Quantum Max Cut on a 2×8 grid, with weights

On 16 qubits, hᵢⱼ = (1 − SWAPᵢⱼ)/2 projects on a singlet. Bound the top eigenvalue λ of Σ w hᵢⱼ over the 22 edges:
w = 3 on 2–3, 4–5, 6–7, 10–11, 12–13, 14–15
w = 2 on 1–9, 3–11, 4–12, 5–13, 6–14, 8–16
w = 1 on 1–2, 2–10, 3–4, 5–6, 7–8, 7–15, 9–10, 11–12, 13–14, 15–16

Bounds are rounded outwards (lower ones down, upper ones up). Percentages come from the printed bounds, and the share of λ that the matching achieves is rounded down.

Any state's score bounds λ from below. A maximum cut, {1,3,5,7,10,12,14,16} | {2,4,6,8,9,11,13,15}, takes every edge, and scores 40/2 as a product state. Singlets on the matching 1–9, 2–3, 4–5, 6–7, 8–16, 10–11, 12–13, 14–15 leave 1/4 on the other edges, and score 22 + 18/4 = 26.5.

From above, a star of d edges has Σh ≤ (d+1)/2, so the positive parts of 2⟨h⟩ − 1 form a fractional matching. Its dual, yᵢ + yⱼ ≥ w with y = 3 on {5,7,11,12,14}, 2 on {2,9} and 1 on {3,8,16} (0 elsewhere), gives λ ≤ (40 + 22)/2 = 31.

Squares of Hermitian operators are nonnegative, and expand by h² = h and {hᵢⱼ, hᵢₖ} = (hᵢⱼ + hᵢₖ − hⱼₖ)/2. Images are under the 4 symmetries generated by (1 8)(2 7)(3 6)(4 5)(9 16)(10 15)(11 14)(12 13) and (1 9)(2 10)(3 11)(4 12)(5 13)(6 14)(7 15)(8 16).
  (6 − 2h₁,₂ − 5h₁,₉)² = 36 − 15h₁,₂ − 30h₁,₉ − 5h₂,₉, weight 9, 4 images
  (10 − 3(h₁,₂ + h₂,₁₀) − 8h₂,₃)² = 100 − 34.5(h₁,₂ + h₂,₁₀) − 72h₂,₃ − 12(h₁,₃ + h₃,₁₀) − 4.5h₁,₁₀, weight 4, 4 images
  (9 − 7h₂,₃ − 2h₃,₄ − 3h₃,₁₁)² = 81 − 59.5h₂,₃ − 22h₃,₄ − 31.5h₃,₁₁ − 7h₂,₄ − 10.5h₂,₁₁ − 3h₄,₁₁, weight 9, 4 images
  (9 − h₃,₄ − 7h₄,₅ − 4h₄,₁₂)² = 81 − 11.5h₃,₄ − 59.5h₄,₅ − 40h₄,₁₂ − 3.5h₃,₅ − 2h₃,₁₂ − 14h₅,₁₂, weight 7, 4 images
The weighted sum is ≥ 0, with constant 4×9×36 + 4×4×100 + 4×9×81 + 4×7×81 = 8080. Dropping non-edges, each coefficient of −h should reach 278w:
  1–2, 7–8, 9–10, 15–16: 9×15 + 4×34.5 = 273, short by 5 each
  1–9, 8–16: 2×9×30 = 540, short by 16 each
  2–3, 6–7, 10–11, 14–15: 4×72 + 9×59.5 = 823.5, short by 10.5 each
  2–10, 7–15: 2×4×34.5 = 276, short by 2 each
  3–4, 5–6, 11–12, 13–14: 9×22 + 7×11.5 = 278.5
  3–11, 6–14: 2×9×31.5 = 567
  4–5, 12–13: 2×7×59.5 = 833, short by 1 each
  4–12, 5–13: 2×7×40 = 560
Since h ≤ 1, λ ≤ (8080 + 100)/278 < 29.4245.

Diagonalization certifies 28.2588 ≤ λ ≤ 28.2589. Measured from the lower end, the stars are 9.7% off and these squares 4.1%. At level k of a hierarchy, a semidefinite program finds the best sum of squares of degree-k polynomials in Paulis or swaps:
  Pauli level 1 (36 moments): λ ≤ 40.0001, 42% off
  swap level 1 (1464 moments, 1 s): λ ≤ 28.3239, 0.23% off
  Pauli level 2 (1464 moments, 3 s): λ ≤ 28.2708, 0.042% off

Uncertified ⟨h⟩ at swap level 1 (in brackets, the top eigenstate), for one edge of each symmetry class: 0.40 (0.39) on 1–2, 0.96 (0.97) on 1–9, 0.90 (0.90) on 2–3, 0.51 (0.51) on 2–10, 0.36 (0.33) on 3–4, 0.52 (0.52) on 3–11, 0.85 (0.86) on 4–5, 0.60 (0.60) on 4–12.

By the printed squares alone, the matching achieves 26.5/29.4245 ≥ 90.0% of λ.